A one-dimensional complex A₂B with contact forces

The real line holds two bosons A of mass 9 and charge −1 and one particle B of mass 1 and charge 6. H = Σpᵢ²/2mᵢ + Σgᵢⱼδ(xᵢ − xⱼ) over three pairs (ħ = 1), with the charges' products g(AA) = 1 and g(AB) = −6. Is A₂B stable, and where is the bottom E of its spectrum?

Decimal bounds, including those on the margin of stability, are rounded outwards (lower ones down, upper ones up). Percentages come from the printed bounds.

A pair of reduced mass μ has the cusp exp(−κ|x|), with κ = −μg: κ(AA) = −1 × 9/2 = −9/2 and κ(AB) = 6 × 9/10 = 27/5. So AB is bound at −½ × 27/5 × 6 = −81/5.

Hall–Post: the internal kinetic energy is the sum of the pairs' relative ones with weights (mᵢ + mⱼ)/19, and each weight divides that pair's energy. Dropping the AA repulsion leaves E ≥ −2 × (81/5)/(10/19) = −1539/25 = −61.5600.

Barta: E is at least the least Hψ/ψ of any positive ψ. The product ψ of the three cusps cancels every δ, and decays in each gap at the rate a = Σκ of the pairs spanning it. With vᵢ = −∂ᵢ ln ψ/mᵢ, the two orderings up to reflection have
ordering | a | v | Hψ/ψ = −Σ½mv² | probability
AAB | 9/10, 54/5 | −1/10, −11/10, 54/5 | −9/200 − 1089/200 − 1458/25 = −6381/100 | 1/7
ABA | 9/10, 9/10 | −1/10, 0, 1/10 | −9/200 − 9/200 = −9/100 | 6/7
The least value, in AAB, proves E ≥ −6381/100 = −63.8100. The probabilities go as 1/Πa, halved for ABA with no separate mirror image, and averaging gives E ≤ −1287/140 ≤ −9.1928.

The v need not be a gradient. Squaring ∂ᵢ + mᵢvᵢ proves E ≥ −max Σ½mv² whenever the separation speeds of two neighbours, before and after their exchange, add up to at least −2g: −2 for AA and 12 for AB. The optimum rounds to this, with v reversed and negated in mirror images.
ordering | v | Σ½mv²
AAB | 0, −0.98, 8.83 | 43.30625
ABA | −2.19, 0, 2.19 | 43.1649
In AAB, for instance, AA has 2 × (−0.98) = −1.96 and AB has 9.81 + 2.19 = 12 with ABA. Hence E ≥ −43.30625.

For an upper bound, let the rate in a gap depend freely on the two groups that it separates: a = 8.2 for A–AB and 9.4 for B–A₂.
ordering | probability | v | Σ½mv² | contacts Σga
AAB | 0.6357 | −41/45, −2/15, 9.4 | 48.00 | 8.2 − 56.4 = −48.2
ABA | 0.3643 | −41/45, 0, 41/45 | 7.471 | −49.2 − 49.2 = −98.4
The unrounded entries give E ≤ −33.2590, and sums of 3, 8 and 24 such functions, with identical particles told apart and then symmetrized, give −34.9080, −35.3325 and −35.4075 (0.65 s).

Against E ≤ −35.4075, relative gaps are 74% for Hall–Post, 80% for Barta and 22% for the unrounded v, whose bound is −43.2804 (50 ms). Dropping the AA repulsion lowers that to −45.129. Uncertified, the optimum's multipliers (and the trial state) give probability 0.817 (0.681) to AAB and 0.183 (0.319) to ABA, while ⟨δ⟩ is under 0.01 (4.31) for AA and 7.21 (6.26) for AB.

Thresholds are −81/5 for A + AB and 0 for B + A₂. So A₂B is stable, by at least 19.2075 and at most 27.0804, against A + AB.